A ladder of bounds on the lowest ¹Ag, ³B₃u and ³B₂u levels of He₄⁶⁺ (60° rhombus, R = 1.25 bohr)

Two electrons move in the continuum around fixed nuclei: He(1), He(2), He(3) and He(4) go round a rhombus of side R, whose angle at He(1) is 60°, where R = 1.25. In atomic units Ĥ = h₁ + h₂ + 1/r₁₂, with h = −∇²/2 − 2/r_He(1) − 2/r_He(2) − 2/r_He(3) − 2/r_He(4). Energies omit the nuclear repulsion, 5·4/1.25 + 4/2.165 ≈ 17.848. The point group is D2h, with He(1) at (1.08, 0, 0), He(2) at (0, 0.63, 0), He(3) at (−1.08, 0, 0) and He(4) at (0, −0.63, 0). In each of the sectors ¹Ag (totally symmetric), ³B₃u (transforming like x) and ³B₂u (transforming like y), the levels are E₀ ≤ E₁ ≤ …, with each multiplet counted once. Enclose E₀.

Bounds are rounded outwards (lower ones and ρ down, upper ones up). Percentage gaps come from the printed numbers.

The simplest bound unites the centres. With the hydrogen-like g_A = −∇²/2 − 8/r_A, h = (1/4)g_He(1) + (1/4)g_He(2) + (1/4)g_He(3) + (1/4)g_He(4), so dropping the repulsion and filling each g's shells gives at least −64 for singlets (1s²) and −40 for triplets (1s 2s). The states of h below −1.58 are counted by the eigenvalues above 1 of its Birman–Schwinger kernel. Expanding that in 2024 Sturmians, with a bound on the rest, shows that eigenvalue number 29 is at most 0.967, so there are only 28: 7×ag + 5×b₃u + 5×b₂u + 4×b₁u + 2×b₁g + 2×b₂g + 2×b₃g + au. Gaussian orbitals |i⟩ approximate those, and b₃u + 2×ag + b₁g + b₂u + b₂g + b₃g more allow for correlation. Bounds on their residuals prove h ≥ Σ eᵢ|i⟩⟨i| − 1.58(1 − P), where P projects on all 35. These are the main ones used below, with their radius about the centre of charge, their mean inverse distance from each kind of centre (which shows where they sit) and their e:

orbital | √⟨r²⟩ | ⟨1/r_He(1)⟩ | ⟨1/r_He(2)⟩ | e
1ag | 0.844 | 0.98 | 1.44 | −7.550
1b₃u | 1.18 | 1.38 | 0.86 | −5.984
1b₂u | 0.993 | 0.77 | 1.59 | −5.759
2ag | 1.30 | 1.31 | 0.98 | −4.832
2b₂u | 2.1 | 0.52 | 0.72 | −2.840
2b₃u | 2.2 | 0.62 | 0.55 | −2.776
3b₃u | 1.9 | 0.74 | 0.63 | −2.388
3b₂u | 2.3 | 0.55 | 0.53 | −2.149

¹Ag has 9·10/2 (ag⊗ag) + 6·7/2 (b₃u⊗b₃u) + 6·7/2 (b₂u⊗b₂u) + 4·5/2 (b₁u⊗b₁u) + 3·4/2 (b₁g⊗b₁g) + 3·4/2 (b₂g⊗b₂g) + 3·4/2 (b₃g⊗b₃g) + 1·2/2 (au⊗au) = 116 configurations. ³B₃u has 9·6 (ag⊗b₃u) + 6·3 (b₂u⊗b₁g) + 4·3 (b₁u⊗b₂g) + 3·1 (b₃g⊗au) = 87 configurations. ³B₂u has 9·6 (ag⊗b₂u) + 6·3 (b₃u⊗b₁g) + 4·3 (b₁u⊗b₃g) + 3·1 (b₂g⊗au) = 87 configurations. Without repulsion a configuration has its bare energy, the sum of its e. A state with an electron outside P is only known to lie above −7.550 − 1.58 = −9.130, a ceiling on every bound from these orbitals. Bazley's projection restores part of the repulsion: by Cauchy–Schwarz, 1/r₁₂ is at least the operator that is (Q r₁₂ Q)⁻¹ on a set Q of configurations and 0 elsewhere, so that replacement lowers every level.

Alone in Q, a configuration is lifted by 1/⟨r₁₂⟩, which is less than its true ⟨1/r₁₂⟩, while the others stay at their bare energies. The lowest few are:

sector | configuration | bare | ⟨r₁₂⟩ | bare + 1/⟨r₁₂⟩ | ⟨1/r₁₂⟩
¹Ag | (1ag)² | −7.550 − 7.550 = −15.100 | 1.094 | −14.19 | 1.18
¹Ag | 1ag 2ag | −7.550 − 4.832 = −12.382 | 1.387 | −11.66 | 1.02
¹Ag | (1b₃u)² | −5.984 − 5.984 = −11.968 | 1.484 | −11.29 | 1.01
¹Ag | (1b₂u)² | −5.759 − 5.759 = −11.518 | 1.264 | −10.73 | 1.12
³B₃u | 1ag 1b₃u | −7.550 − 5.984 = −13.534 | 1.561 | −12.89 | 0.728
³B₃u | 1b₃u 2ag | −5.984 − 4.832 = −10.816 | 2.005 | −10.32 | 0.600
³B₃u | 1ag 2b₃u | −7.550 − 2.776 = −10.326 | 2.248 | −9.88 | 0.532
³B₃u | 1ag 3b₃u | −7.550 − 2.388 = −9.938 | 1.965 | −9.43 | 0.606
³B₂u | 1ag 1b₂u | −7.550 − 5.759 = −13.309 | 1.416 | −12.60 | 0.799
³B₂u | 1b₂u 2ag | −5.759 − 4.832 = −10.591 | 1.581 | −9.96 | 0.713
³B₂u | 1ag 2b₂u | −7.550 − 2.840 = −10.390 | 2.136 | −9.92 | 0.557
³B₂u | 1ag 3b₂u | −7.550 − 2.149 = −9.699 | 2.264 | −9.26 | 0.519

With Q made of all configurations of the lowest orbitals (63 s in all), each sector's first two levels are bounded as follows:

orbitals | size of Q in ¹Ag | E₀ ≥ | E₁ ≥ | size of Q in ³B₃u | E₀ ≥ | E₁ ≥ | size of Q in ³B₂u | E₀ ≥ | E₁ ≥
1 | 1 | −14.186 | −12.382 | 0 | −13.534 | −10.816 | 0 | −13.309 | −10.591
2 | 2 | −14.166 | −12.382 | 1 | −12.894 | −10.816 | 0 | −13.309 | −10.591
3 | 3 | −14.139 | −12.382 | 1 | −12.894 | −10.816 | 1 | −12.603 | −10.591
4 | 5 | −14.122 | −11.667 | 2 | −12.871 | −10.326 | 2 | −12.603 | −10.390
6 | 9 | −14.098 | −11.663 | 3 | −12.867 | −10.326 | 3 | −12.584 | −10.390
9 | 15 | −14.097 | −11.663 | 6 | −12.862 | −10.326 | 5 | −12.578 | −10.390
13 | 23 | −14.090 | −11.655 | 15 | −12.852 | −10.264 | 12 | −12.570 | −9.950
28 | 78 | −14.078 | −11.640 | 55 | −12.847 | −10.255 | 55 | −12.561 | −9.937
31 | 95 | −14.060 | −11.631 | 73 | −12.840 | −10.245 | 68 | −12.549 | −9.930
35 | 116 | −14.055 | −11.626 | 87 | −12.839 | −10.244 | 87 | −12.544 | −9.928

For a normalized ψ of K symmetrized correlated Gaussians, λ = ⟨Ĥ⟩ is an upper bound and r = (Ĥ − λ)ψ is the residual. If λ < ρ ≤ E₁, then (Ĥ − E₀)(Ĥ − ρ) ≥ 0, which gives Temple's E₀ ≥ λ − ‖r‖²/(ρ − λ). Even with half its kinetic energy, h is certified to stay above −9.7. So with T the electrons' kinetic energy and any s > 0, Ĥ + c ≥ (T + s)/2 for c = 19.4 + s/2. Dividing the product by Ĥ + c discounts the residual's short wavelengths, and gives the weighted bound E₀ ≥ λ − μ(ρ + c)/(ρ − λ) for a certified μ ≥ 2⟨r|(T + s)⁻¹|r⟩. Both norms are rounded up far enough to cover the rounding of λ.

¹Ag has ρ = −11.626, s = 2 and c = 20.4:

K | λ | ‖r‖² | μ | Temple's bound | weighted bound | seconds
2 | −13.783 | 10.4 | 0.416 | −18.61 | −15.476 | 0.2
4 | −13.926 | 8.24 | 0.171 | −17.51 | −14.579 | 0.5
8 | −13.968 | 5.05 | 0.0686 | −16.13 | −14.226 | 0.8
16 | −13.9961 | 3.23 | 0.0144 | −15.36 | −14.0495 | 2.0
32 | −14.00069 | 1.59 | 0.00244 | −14.671 | −14.00971 | 4.2
64 | −14.001493 | 0.729 | 0.000262 | −14.309 | −14.002461 | 12
128 | −14.001576 | 0.247 | 3.38×10⁻⁵ | −14.106 | −14.001701 | 41

In the last row ρ − λ = 2.375576, so the weighted bound subtracts 3.38×10⁻⁵·8.774/2.375576 ≤ 0.000125.

³B₃u has ρ = −10.244, s = 5 and c = 21.9:

K | λ | ‖r‖² | μ | Temple's bound | weighted bound | seconds
2 | −12.585 | 11.2 | 0.397 | −17.37 | −14.562 | 0.2
4 | −12.752 | 8.38 | 0.132 | −16.10 | −13.366 | 0.3
8 | −12.803 | 4.93 | 0.0386 | −14.73 | −12.979 | 0.7
16 | −12.8187 | 2.69 | 0.00829 | −13.87 | −12.8563 | 1.6
32 | −12.82214 | 1.20 | 0.00135 | −13.288 | −12.82825 | 4.2
64 | −12.822652 | 0.558 | 0.000154 | −13.040 | −12.823349 | 13
128 | −12.8227074 | 0.257 | 2.00×10⁻⁵ | −12.9224 | −12.8227979 | 46

In the last row ρ − λ = 2.5787074, so the weighted bound subtracts 2.00×10⁻⁵·11.656/2.5787074 ≤ 0.0000905.

³B₂u has ρ = −9.928, s = 5 and c = 21.9:

K | λ | ‖r‖² | μ | Temple's bound | weighted bound | seconds
2 | −12.353 | 11.6 | 0.275 | −17.14 | −13.711 | 0.2
4 | −12.462 | 8.12 | 0.109 | −15.67 | −12.977 | 0.3
8 | −12.500 | 5.25 | 0.0421 | −14.55 | −12.696 | 0.7
16 | −12.5200 | 2.46 | 0.00871 | −13.470 | −12.5603 | 1.8
32 | −12.52340 | 1.25 | 0.00134 | −13.006 | −12.52959 | 4.8
64 | −12.523915 | 0.518 | 0.000155 | −12.724 | −12.524630 | 14
128 | −12.523969 | 0.224 | 2.19×10⁻⁵ | −12.6103 | −12.524070 | 48

In the last row ρ − λ = 2.595969, so the weighted bound subtracts 2.19×10⁻⁵·11.972/2.595969 ≤ 0.000101.

Here are the lower bounds together. In brackets is each one's gap to the best upper bound, relative to the ionization energy (the ion's ground energy, from a separate trial function, less this level's upper bound: −7.548 + 14.001 = 6.453 for ¹Ag, −7.548 + 12.822 = 5.274 for ³B₃u, −7.548 + 12.523 = 4.975 for ³B₂u).

method | ¹Ag | ³B₃u | ³B₂u
united centres | −64 (775%) | −40 (515%) | −40 (552%)
bare | −15.100 (17%) | −13.534 (13%) | −13.309 (16%)
Bazley, one configuration | −14.186 (2.9%) | −12.894 (1.4%) | −12.603 (1.6%)
Bazley, 35 orbitals | −14.055 (0.83%) | −12.839 (0.31%) | −12.544 (0.40%)
Temple | −14.106 (1.6%) | −12.9224 (1.9%) | −12.6103 (1.7%)
weighted | −14.001701 (0.0019%) | −12.8227979 (0.0017%) | −12.524070 (0.0020%)
E₀ ∈ | [−14.001701, −14.001576] | [−12.8227979, −12.8227074] | [−12.524070, −12.523969]

³B₃u − ¹Ag is in [1.1787781, 1.1789936], and the first row whose bound on ³B₃u proves that order is "bare". ³B₂u − ¹Ag is in [1.477506, 1.477732], and the first row whose bound on ³B₂u proves that order is "bare". Adding at least 17.847 for the centres puts ¹Ag above 3.845, at least 7.845 above separated ground-state He⁺ + He⁺ + He²⁺ + He²⁺ (−2 − 2 = −4). Adding at least 17.847 for the centres puts ³B₃u above 5.024, at least 9.024 above separated ground-state He⁺ + He⁺ + He²⁺ + He²⁺. The lowest triplet is ³B₃u, as the same methods give ³B₂u ≥ −12.524070, ³Ag ≥ −11.661, ³B₁u ≥ −11.142 and at least −11.008 in every other sector. The last trial functions have these means, which are not bounds (Σ runs over the electrons, and equivalent centres are averaged):

state | kinetic energy | r₁₂ | 1/r₁₂ | Σ1/r_He(1) | Σ1/r_He(2)
¹Ag | 3.983 | 1.23 | 1.017 | 1.992 | 2.758
³B₃u | 4.918 | 1.64 | 0.689 | 2.381 | 2.227
³B₂u | 5.539 | 1.47 | 0.764 | 1.734 | 2.973